The Hartree–Fock weight in nitromethane, from energy moments

Nitromethane, CH₃NO₂, has the SMILES C[N+](=O)[O-], whose order numbers its heavy atoms. The conformer taken has these (x, y, z) in Å: C1 (0, −0.01, 0.66), N2 (0, −0.01, −0.84), O3 (−1.09, 0, −1.40), O4 (1.09, 0.01, −1.40), H on C1 (0, 1.04, 0.97), H on C1 (−0.91, −0.51, 1.00), H on C1 (0.91, −0.51, 1.00). Ĥ is the Coulomb Hamiltonian of 8 electrons (24 more are frozen) in 7 orbitals: 13a² 14a² 15a² 16a² of Hartree–Fock (RHF) in cc-pVDZ, and the span of their 3 most occupied MP2 natural virtuals. Its rounded integrals define a finite-basis problem, not the continuum one. Energies are in mEh, with totals counted from E(RHF) = −243.679 Eh. The Fock levels are 13a −599 (40% on C1), 14a −488 (49% on O3), 15a −487 (41% on O4), 16a −446, 17a 227 (46% on N2), 18a 905 and 19a 942. Percentages are uncertified weights of orbitals on atoms and, below, of vectors in excitations i → a of the RHF determinant (only the largest are listed).

ψ is the lowest of 490 ¹A states (in C₁), with energy E₀. Bound w = |⟨Φ|ψ⟩|², for the RHF determinant Φ, from its Lanczos coefficients a_k (diagonal) and b_k, which encode its energy moments, and a sharp floor under the second level. Bounds are rounded outwards. Widths are taken from the printed bounds; other table entries, intermediate steps and diagnostics use unrounded values.

As exceptions, (V/D)², the share of the variance and the share of the slack come from the printed numbers.

The second ¹A level (92% 14a → 17a), rounded down, is β = 223. A verified Cholesky factorization of Ĥ − β plus a rank-one term proves that only ψ lies below it (this step needs the whole matrix, and is not timed below). So w is Φ's whole weight below 223. These are the heaviest excitations in ψ, each with the norm V and mean energy D of its part of ĤΦ, and the first-order weight (V/D)² (all uncertified):
excitation | coupling V | energy D | (V/D)² | weight in ψ
16a² → 17a² | 165 | 773 | 0.046 | 0.028
14a 16a → 17a 18a | 192 | 1658 | 0.013 | 0.0076
15a 16a → 17a 19a | 164 | 1676 | 0.0096 | 0.0052
14a 15a → 18a 19a | 123 | 2290 | 0.0029 | 0.0022
14a² → 18a² | 95 | 2098 | 0.0021 | 0.0013

Their V² make up 89% of the variance, b₁² = 360.63². With a₁ = 0, Cantelli's inequality gives w ≥ 223²/(223² + 360.63²) ≈ 0.276. Next, a₂ = 1989.26, so the Ritz values are 994.63 ∓ √(994.63² + 360.63²) = −63.36 and 2052.62. As E₀ is below the first, averaging (Ĥ − 2052.62)² in Φ gives w ≤ (360.63² + 2052.62²)/2115.98² ≈ 0.971 (Gauss). For the other side, the pivots of the Lanczos matrix minus β start from d₁ = −223, with d₂ = 1989.26 − 223 + 360.63²/223 = 2349.5. Closing the chain with a* = β + b₂²/d₂ = 223 + 745.48²/2349.5 = 459.5 makes β an eigenvalue, with the levels −114.5, 223 and 2340.3 (Gauss–Radau) and the lowest eigenvector (1, −0.3175, 0.4124). No spectrum with these moments has less weight below β (Chebyshev–Markov–Stieltjes), so w ≥ 1/(1 + 0.3175² + 0.4124²) ≈ 0.786.

Repeating this for 10 steps (3 ms to find a_k and b_k), the lowest levels also enclose E₀ (Lehmann, Ritz). The last column uses the uncertified w = 0.95068:
k | a_k | b_k | d_k | a* | E₀ ≥ | E₀ ≤ | w ≥ | w ≤ | width/(1 − w)
1 | 0 | 361 | −223 | −360 | −583.3 | 0 | 0.276 | 1 | 15
2 | 1989 | 745 | 2349 | 460 | −114.6 | −63.3 | 0.786 | 0.971 | 3.8
3 | 2679 | 1372 | 2219 | 1071 | −82.4 | −70.0 | 0.903 | 0.962 | 1.2
4 | 2633 | 1221 | 1562 | 1177 | −76.6 | −72.5 | 0.931 | 0.955 | 0.49
5 | 3270 | 1373 | 2092 | 1124 | −74.6 | −73.3 | 0.9439 | 0.9522 | 0.17
6 | 3128 | 1145 | 2004 | 877 | −73.86 | −73.57 | 0.9488 | 0.9512 | 0.049
7 | 3037 | 1392 | 2159 | 1121 | −73.696 | −73.618 | 0.95016 | 0.95088 | 0.015
8 | 2929 | 1830 | 1808 | 2075 | −73.668 | −73.633 | 0.95042 | 0.95078 | 0.0073
9 | 3927 | 1198 | 1852 | 998 | −73.653 | −73.642 | 0.95058 | 0.95071 | 0.0026
10 | 3549 | 1289 | 2550 | 874 | −73.6465 | −73.6441 | 0.950655 | 0.950685 | 0.00061

At k = 3, 81% of the slack is in the lower bound, whose spectrum puts 0.066 at 223. The true second level has no weight, and the heaviest excited levels have 0.0066 at 492 (82% 13a → 17a), 0.0072 at 718 (54% 16a² → 17a²) and 0.0066 at 1605 (27% 15a 16a → 17a 19a), uncertified. Lowering β to 75 or −14 would leave w ≥ 0.782 or 0.390. Knowing E₀ = −73.64 would give Eckart's w ≥ 223/296.64 ≈ 0.751, and Gordon's w ≤ 1/(1 + (73.64/360.63)²) ≈ 0.960, and then [0.927, 0.954] at k = 2, [0.9432, 0.9515] at k = 3 and [0.9484, 0.9509] at k = 4.

Varying N2–O4 (moving its two sides rigidly), with new orbitals each time:
N2–O4 | b₁ | a₂ | b₂ | β | w ≥ (Cantelli) | w at k = 2 | w later | heaviest excitation
1.10 Å | 359 | 2086 | 730 | 273 | 0.365 | [0.842, 0.973] | [0.9552, 0.9599] at k = 5 | 2.0% 16a² → 17a²
1.23 Å | 361 | 1989 | 745 | 223 | 0.276 | [0.786, 0.971] | [0.9488, 0.9512] at k = 6 | 2.8% 16a² → 17a²
1.40 Å | 367 | 1961 | 818 | 175 | 0.185 | [0.690, 0.969] | [0.9327, 0.9371] at k = 7 | 2.4% 16a² → 17a²
1.70 Å | 322 | 1967 | 836 | 144 | 0.166 | [0.656, 0.976] | [0.9113, 0.9140] at k = 9 | 2.2% 14a 16a → 17a 18a
2.00 Å | 251 | 1817 | 796 | 82 | 0.096 | [0.526, 0.982] | [0.9097, 0.9126] at k = 11 | 2.8% 15a 16a → 17a 18a

So w falls at each step up to 1.70 Å.